A particle in a polyiamond of 38 triangles

·· ·· ·· ·· ·· ·· ▼A ▲B ▼C ·· ··
·· ▼D ▲E ▼F ▲G ▼H ▲I ▼J ▲K ▼L ··
·· ·· ▼M ▲N ▼O ▲P ▼Q ▲R ▼S ·· ··
·· ▼T ▲U ▼V ▲W ▼X ▲Y ▼Z ▲a ▼b ▲c
▼d ▲e ▼f ▲g ▼h ▲i ▼j ▲k ·· ·· ··
·· ·· ·· ▼l ·· ·· ·· ·· ·· ·· ··

These equilateral triangles of side 1 are joined along their common edges. Bound the lowest eigenvalue λ₁ of the continuum −∇² with hard walls. Then enclose the next levels.

Bounds are rounded outwards (lower ones down, upper ones up), and the tabulated levels μ are rounded down. Gaps and ratios come from the printed bounds.

The area is 19√3/2, so Faber–Krahn gives λ₁ ≥ 1.104. Along the three lattice directions, chord lengths ℓ are at most (6, 5, 4) in W and X; (6, 4, 4) in P and h; (5, 4, 4) in G, V and Y. Each chord costs at least π²/ℓ², |∇ψ|² is 2/3 of the three squared derivatives' sum, and no triangle, listed or not, has a smaller Σ1/ℓ² than the first, so λ₁ ≥ (2π²/3)(1/36 + 1/25 + 1/16) ≥ 0.8571.

Crouzeix–Raviart functions are linear on each triangle and match only at edge midpoints. Their lowest level μ obeys μu = 16u − 4s, where s sums u over the other edges of an edge's two triangles. By Collatz–Wielandt, the largest s/u for any positive u on the 44 inner edges bounds μ from below:

edge | u | s | s/u ≤
AB | 8 | 8 + 21 = 29 | 3.625
BC | 8 | 8 + 21 = 29 | 3.625
BJ | 21 | 8 + 8 + 36 + 24 = 76 | 3.620
DE | 9 | 15 + 17 = 32 | 3.556
EF | 15 | 9 + 17 + 26 = 52 | 3.467
EM | 17 | 9 + 15 + 36 = 60 | 3.530
FG | 26 | 15 + 30 + 50 = 95 | 3.654
GH | 30 | 26 + 50 + 33 = 109 | 3.634
GO | 50 | 26 + 30 + 58 + 69 = 183 | 3.660
HI | 33 | 30 + 36 + 53 = 119 | 3.607
IJ | 36 | 21 + 33 + 53 + 24 = 131 | 3.639
IQ | 53 | 33 + 36 + 69 + 55 = 193 | 3.642
JK | 24 | 21 + 36 + 12 + 19 = 88 | 3.667
KL | 12 | 24 + 19 = 43 | 3.584
KS | 19 | 24 + 12 + 33 = 69 | 3.632
MN | 36 | 17 + 58 + 56 = 131 | 3.639
NO | 58 | 50 + 36 + 56 + 69 = 211 | 3.638
NV | 56 | 36 + 58 + 48 + 63 = 205 | 3.661
OP | 69 | 50 + 58 + 69 + 75 = 252 | 3.653
PQ | 69 | 53 + 69 + 75 + 55 = 252 | 3.653
PX | 75 | 69 + 69 + 71 + 66 = 275 | 3.667
QR | 55 | 53 + 69 + 33 + 46 = 201 | 3.655
RS | 33 | 19 + 55 + 46 = 120 | 3.637
RZ | 46 | 55 + 33 + 51 + 29 = 168 | 3.653
TU | 23 | 48 + 33 = 81 | 3.522
UV | 48 | 56 + 23 + 33 + 63 = 175 | 3.646
Uf | 33 | 23 + 48 + 19 + 30 = 120 | 3.637
VW | 63 | 56 + 48 + 71 + 56 = 231 | 3.667
WX | 71 | 75 + 63 + 56 + 66 = 260 | 3.662
Wh | 56 | 63 + 71 + 38 + 33 = 205 | 3.661
XY | 66 | 75 + 71 + 51 + 45 = 242 | 3.667
YZ | 51 | 46 + 66 + 45 + 29 = 186 | 3.648
Yj | 45 | 66 + 51 + 27 + 20 = 164 | 3.645
Za | 29 | 46 + 51 + 9 = 106 | 3.656
ab | 9 | 29 + 3 = 32 | 3.556
bc | 3 | 9 | 3.000
de | 6 | 19 | 3.167
ef | 19 | 33 + 6 + 30 = 69 | 3.632
fg | 30 | 33 + 19 + 38 + 19 = 109 | 3.634
gh | 38 | 56 + 30 + 19 + 33 = 138 | 3.632
gl | 19 | 30 + 38 = 68 | 3.579
hi | 33 | 56 + 38 + 27 = 121 | 3.667
ij | 27 | 45 + 33 + 20 = 98 | 3.630
jk | 20 | 45 + 27 = 72 | 3.600

So μ ≥ 16 − 4×11/3 = 4/3, from JK, PX, VW, XY and hi. Liu's bound 1/λ₁ ≤ 1/μ + (0.1893h)² allows for what such functions miss on triangles of side h. With h = 1 it gives λ₁ ≥ 1.272. From above, take a continuous piecewise linear ψ with these values on the lattice with h = 1/2, where dots lie on the wall:

                         ·   ·   ·   ·   ·
                           ·   1   1   ·
     ·   ·   ·   ·   ·   ·   ·   2   ·   ·   ·
       ·   2   4   7   8   8   7   5   2   ·
         ·   4  10  14  15  14   9   4   ·
           ·   8  15  19  18  14   7   ·
     ·   ·   ·  12  19  20  17  10   ·   ·   ·
       ·   3   8  15  18  16  10   4   1   0   ·
 ·   ·   ·   5  10  13  13   9   ·   ·   ·   ·   ·
   ·   0   2   5   7   7   6   3   ·
     ·   ·   ·   2   ·   ·   ·   ·   ·
               ·   ·
                 ·

With Σψ² = 5339 and Σψψ′ = 14259 over neighbouring pairs, λ₁ ≤ 32(16017 − 14259)/(16017 + 14259) ≤ 1.859. On finer meshes, the same two methods give:

h | edges | μ | lower | upper | gap/upper | time
1/2 | 202 | 1.5739 | 1.552 | 1.845 | 16% | 9 ms
1/4 | 860 | 1.6428 | 1.636 | 1.748 | 6.4% | 10 ms
1/8 | 3544 | 1.6708 | 1.669 | 1.714 | 2.6% | 50 ms
1/16 | 14384 | 1.6825 | 1.682 | 1.701 | 1.1% | 0.8 s (also bounding λ₂ to λ₉)

The finest mesh also proves λ₂ ≥ ρ = 3.58. For a normalized trial state u of energy Λ < ρ and a field σ with div σ = −Λu, let η² = ∫|σ − ∇u|². Lehmann–Goerisch gives 1/λ₁ ≤ 1/Λ + ρη²/(Λ²(ρ − Λ)).

degree | triangles | η² | lower | upper Λ | gap/upper | time
2 | 152 | 0.034 | 1.651 | 1.7147 | 3.7% | 10 ms
4 | 152 | 0.0089 | 1.679 | 1.6966 | 1.0% | 20 ms
2 | 312, graded | 0.00444 | 1.6865 | 1.69494 | 0.50% | 20 ms
4 | 472, graded | 4.15×10⁻⁵ | 1.691039 | 1.6911186 | 0.0047% | 50 ms

With λ₆ ≥ 8.23 and five trial states of degree 4, the matrix form of the same bound gives:

level | Liu, h = 1/16 | lower | upper | upper over λ₁'s
2 | 3.583 | 3.60322 | 3.60354 | 2.13
3 | 4.505 | 4.52460 | 4.52496 | 2.68
4 | 5.605 | 5.6455 | 5.6468 | 3.34
5 | 7.864 | 7.8989 | 7.9066 | 4.68